A particle on an open ladder of four rungs with three leads

A particle hops with amplitude −1 along the bonds 1–2, 1–3, 2–4, 3–4, 3–5, 4–6, 5–6, 5–7, 6–8, 7–8, and along semi-infinite chains: one at site 1, one at site 4 and one at site 8. The graph's sites have energies ε, and the chains' sites 0. Is the bottom of the spectrum, E₀, a bound state below the band edge −2?
  (a) ε = (1, 0, 0, 0, 1, 0, 0, 1)
  (b) ε = (1, 3, 1, 0, 0, 1, 3, 3)
  (c) ε = (2, 3, 0, 1, 2, 1, 1, 2)
  (d) ε = (0, 0, −1, 0, 1, 0, 0, −1)

Bounds are rounded outwards (lower ones down, upper ones up). Percentages come from the rounded numbers as printed.

(a) No hopping is positive, so for any positive ψ, H minus the ratios Hψ/ψ is a sum of squares. The least ratio is therefore a lower bound, even if ψ is not normalizable. Let ψ change by a factor x with each step out along a chain, where the ratio is then −x − 1/x. With x = 1/2 and ψ = (13, 17, 23, 30, 16, 22, 11, 11), Hψ on the graph is
  13 − 17 − 23 − 13/2 = −67/2, −13 − 30 = −43, −13 − 30 − 16 = −59, −17 − 23 − 22 − 15 = −77, 16 − 23 − 22 − 11 = −40, −30 − 16 − 11 = −57, −16 − 11 = −27, 11 − 22 − 11 − 11/2 = −55/2
The least ratio is −57/22 there and −5/2 outside, so E₀ ≥ −57/22 ≥ −2.5910.

For an upper bound, take x = 1/2 and ψ = (4, 5, 7, 9, 5, 7, 3, 3). A chain at site i has the amplitudes ψᵢx, ψᵢx², …, which add ψᵢ²x²/(1 − x²) to the squared norm and −2ψᵢ²x/(1 − x²) to the energy. Over the chains Σψᵢ² = 106, so ⟨H⟩ = [−2(20 + 28 + 45 + 63 + 35 + 63 + 35 + 15 + 21 + 9) + 16 + 25 + 9 − 106·(4/3)]/[263 + 106·(1/3)] = −2278/895 ≤ −2.5452. As that is below −2, the particle binds.

Hence −2.5910 ≤ E₀ ≤ −2.5452, a gap of 8.4% of the trial state's binding energy (2.5452 − 2 = 0.5452). Numerically (uncertified) E₀ ≈ −2.5480, so the lower bound has 94% of the slack.

(b) With x = 2/3 and ψ = (11, 8, 19, 30, 19, 17, 5, 5), Hψ is
  11 − 8 − 19 − 22/3 = −70/3, 24 − 11 − 30 = −17, 19 − 11 − 30 − 19 = −41, −8 − 19 − 17 − 20 = −64, −19 − 17 − 5 = −41, 17 − 30 − 19 − 5 = −37, 15 − 19 − 5 = −9, 15 − 17 − 5 − 10/3 = −31/3
The least ratio is −37/17 there and −13/6 outside, so E₀ ≥ −37/17 ≥ −2.1765.

For an upper bound, take x = 2/3 and ψ = (3, 2, 5, 8, 5, 4, 1, 1). Over the chains Σψᵢ² = 74, so ⟨H⟩ = [−2(6 + 15 + 16 + 40 + 25 + 32 + 20 + 5 + 4 + 1) + 9 + 12 + 25 + 16 + 3 + 3 − 74·(12/5)]/[145 + 74·(4/5)] = −2188/1021 ≤ −2.1429. As that is below −2, the particle binds.

Hence −2.1765 ≤ E₀ ≤ −2.1429, a gap of 24% of the trial state's binding energy (2.1429 − 2 = 0.1429). Numerically E₀ ≈ −2.1492, so the lower bound has 81% of the slack.

(c) With x = 1 and ψ = (3, 2, 6, 6, 3, 4, 2, 2), Hψ is
  6 − 2 − 6 − 3 = −5, 6 − 3 − 6 = −3, −3 − 6 − 3 = −12, 6 − 2 − 6 − 4 − 6 = −12, 6 − 6 − 4 − 2 = −6, 4 − 6 − 3 − 2 = −7, 2 − 3 − 2 = −3, 4 − 4 − 2 − 2 = −4
The least ratio is −2 there and −2 outside, so E₀ ≥ −2. So nothing binds below the band. Long waves on a chain approach −2, so E₀ = −2.

(d) With x = 2/5 and ψ = (10, 9, 17, 15, 9, 12, 7, 12), Hψ is
  −9 − 17 − 4 = −30, −10 − 15 = −25, −17 − 10 − 15 − 9 = −51, −9 − 17 − 12 − 6 = −44, 9 − 17 − 12 − 7 = −27, −15 − 9 − 12 = −36, −9 − 12 = −21, −12 − 12 − 7 − 24/5 = −179/5
The least ratio is −3 there and −29/10 outside, so E₀ ≥ −3.

For an upper bound, take x = 2/5 and ψ = (4, 3, 7, 6, 4, 5, 3, 5). Over the chains Σψᵢ² = 77, so ⟨H⟩ = [−2(12 + 28 + 18 + 42 + 28 + 30 + 20 + 12 + 25 + 15) − 49 + 16 − 25 − 77·(20/21)]/[185 + 77·(4/21)] = −1774/599 ≤ −2.9616. As that is below −2, the particle binds.

Hence −3 ≤ E₀ ≤ −2.9616, a gap of 4.0% of the trial state's binding energy (2.9616 − 2 = 0.9616). Numerically E₀ ≈ −2.9648, so the lower bound has 92% of the slack.